Rydberg blockade on a 12-site patch of the maple-leaf lattice, at detuning Δ = −1

12 atoms sit on a triangular grid of spacing 1 (dots are empty):
   1   2   3
 4   5   6   .
   .   7   8
 9  10  11  12
A radius of 1.3 blockades 20 pairs: 1–2, 1–4, 1–5, 2–3, 2–5, 2–6, 3–6, 4–5, 5–6, 5–7, 6–7, 6–8, 7–8, 7–10, 7–11, 8–11, 8–12, 9–10, 10–11, 11–12. No such pair may be doubly excited. In units of half the Rabi frequency, H = −Σ σˣᵢ − Δk on the allowed configurations, where k counts excited atoms and Δ = −1. Bound the lowest energy E₀.

Bounds, including those on Hψ/ψ, ⟨k⟩ and the cliques' levels, are rounded outwards (lower ones down, upper ones up). Widths come from the printed bounds.

Keeping the blockade only inside the cliques {1,4,5}, {2,3,6}, {7,8,11}, {9,10}, {12} enlarges the space, which can only lower the energy. Each clique is then a superatom whose drive grows as √size, with lowest level −(−1 + √(1 + 4×3))/2 > −1.303, −(−1 + √(1 + 4×2))/2 = −1 and −(−1 + √(1 + 4×1))/2 > −0.619, so E₀ ≥ −3×1.303 − 1 − 0.619 = −5.528.

Off-diagonal elements are ≤ 0, so E₀ ≥ min Hψ/ψ for any ψ > 0 (Barta). The N(k) configurations with k excitations leave at most F(k) atoms free to be excited. Take ψ = 0.47ᵏ. Then Hψ/ψ (last column) is lowest for an excited set that leaves the most free:
k | N | such a set | its free atoms | F | −k/0.47 + k − 0.47F ≥
0 | 1 | {} | {1…12} | 12 | −5.64
1 | 12 | {9} | {1…8,11,12} | 10 | −5.83
2 | 46 | {3,9} | {1,4,5,7,8,11,12} | 7 | −5.55
3 | 68 | {1,3,9} | {7,8,11,12} | 4 | −5.27
4 | 36 | {3,7,9,12} | {1,4} | 2 | −5.46
5 | 3 | {1,3,7,9,12} | {} | 0 | −5.64
So this ψ gives E₀ ≥ −5.83. From above, ψ = 0.4ᵏ weights the rows by N×0.16ᵏ ≈ 1, 1.92, 1.18, 0.279, 0.0236, 0.000315. The unrounded weights give ⟨k⟩ ≥ 1.183, so E₀ ≤ −(−1 + 2/0.4)⟨k⟩ ≤ −4.73.

Now let ψ be any function of k. Barta gives E₀ ≥ −5.6 if every ratio r(k) = ψ(k+1)/ψ(k) has F(k)r(k) ≤ 5.6 + k − k/r(k−1). Rounding each down:
  r(0) = 5.6/12 → 0.4666
  r(1) = (5.6 + 1 − 1/0.4666)/10 → 0.4456
  r(2) = (5.6 + 2 − 2/0.4456)/7 → 0.4445
  r(3) = (5.6 + 3 − 3/0.4445)/4 → 0.4627
  r(4) = (5.6 + 4 − 4/0.4627)/2 → 0.4775
and finally 5.6 + 5 − 5/0.4775 ≈ 0.13 ≥ 0. This is a tridiagonal eigenproblem with squared off-diagonals (k+1)F(k) = 12, 20, 21, 16, 10. Rayleigh's upper bound replaces F(k) by its mean (k+1)N(k+1)/N(k), giving 12, 2²×46/12 ≈ 15.3, 3²×68/46 ≈ 13.3, 4²×36/68 ≈ 8.47, 5²×3/36 ≈ 2.08.

Or each excited atom brings its own factor:
atoms | neighbours | factor | true occupation ≈
9 | 9: {10} | 0.6 | 0.20
3 | 3: {2,6} | 0.46 | 0.17
4 | 4: {1,5} | 0.44 | 0.15
12 | 12: {8,11} | 0.49 | 0.16
1 | 1: {2,4,5} | 0.43 | 0.10
10 | 10: {7,9,11} | 0.43 | 0.10
2 | 2: {1,3,5,6} | 0.44 | 0.08
8 | 8: {6,7,11,12} | 0.42 | 0.08
11 | 11: {7,8,10,12} | 0.37 | 0.07
5 | 5: {1,2,4,6,7} | 0.42 | 0.06
6 | 6: {2,3,5,7,8} | 0.38 | 0.06
7 | 7: {5,6,8,10,11} | 0.48 | 0.08
Of the 166 configurations, none is worse than the first of these three:
  none excited, all free: −2×0.43 − 2×0.44 − 0.46 − 2×0.42 − 0.38 − 0.48 − 0.6 − 0.37 − 0.49 ≥ −5.360
  {4} excited, {2,3,6…12} free: 1 − 1/0.44 − 0.44 − 0.46 − 0.38 − 0.48 − 0.42 − 0.6 − 0.43 − 0.37 − 0.49 ≥ −5.343
  {2,4,7,9,12} excited, none free: 5 − 2/0.44 − 1/0.48 − 1/0.6 − 1/0.49 ≥ −5.337
So E₀ ≥ −5.360, against −5.83 with one factor.

Barta's and Rayleigh's bounds, each optimized separately, with parameters counted after symmetry and widths relative to the 4.8166 that driving provably gains:
  ψ(k), from the two tridiagonal eigenvalues (5 parameters): [−5.5992, −4.7431], 18%
  a factor per excited atom (12 parameters): [−5.3412, −4.8103], 11%
  × a function of k (16 parameters): [−5.0700, −4.8118], 5.4%
  × a factor per free atom (24 parameters): [−4.8446, −4.8164], 0.59%
  × pair factors at distance 2 in the blockade graph (41 parameters): [−4.8326, −4.8165], 0.33%
  eigenvector (all 166 configurations): [−4.8167, −4.8166]

Eigenvectors also give E₀ ≥ −4.5039 at Δ = −1.25 and −5.1633 at −0.75. By concavity in Δ, the ground state's ⟨k⟩ lies between 4(4.8166 − 4.5039) = 1.2508 and 4(5.1633 − 4.8166) = 1.3868.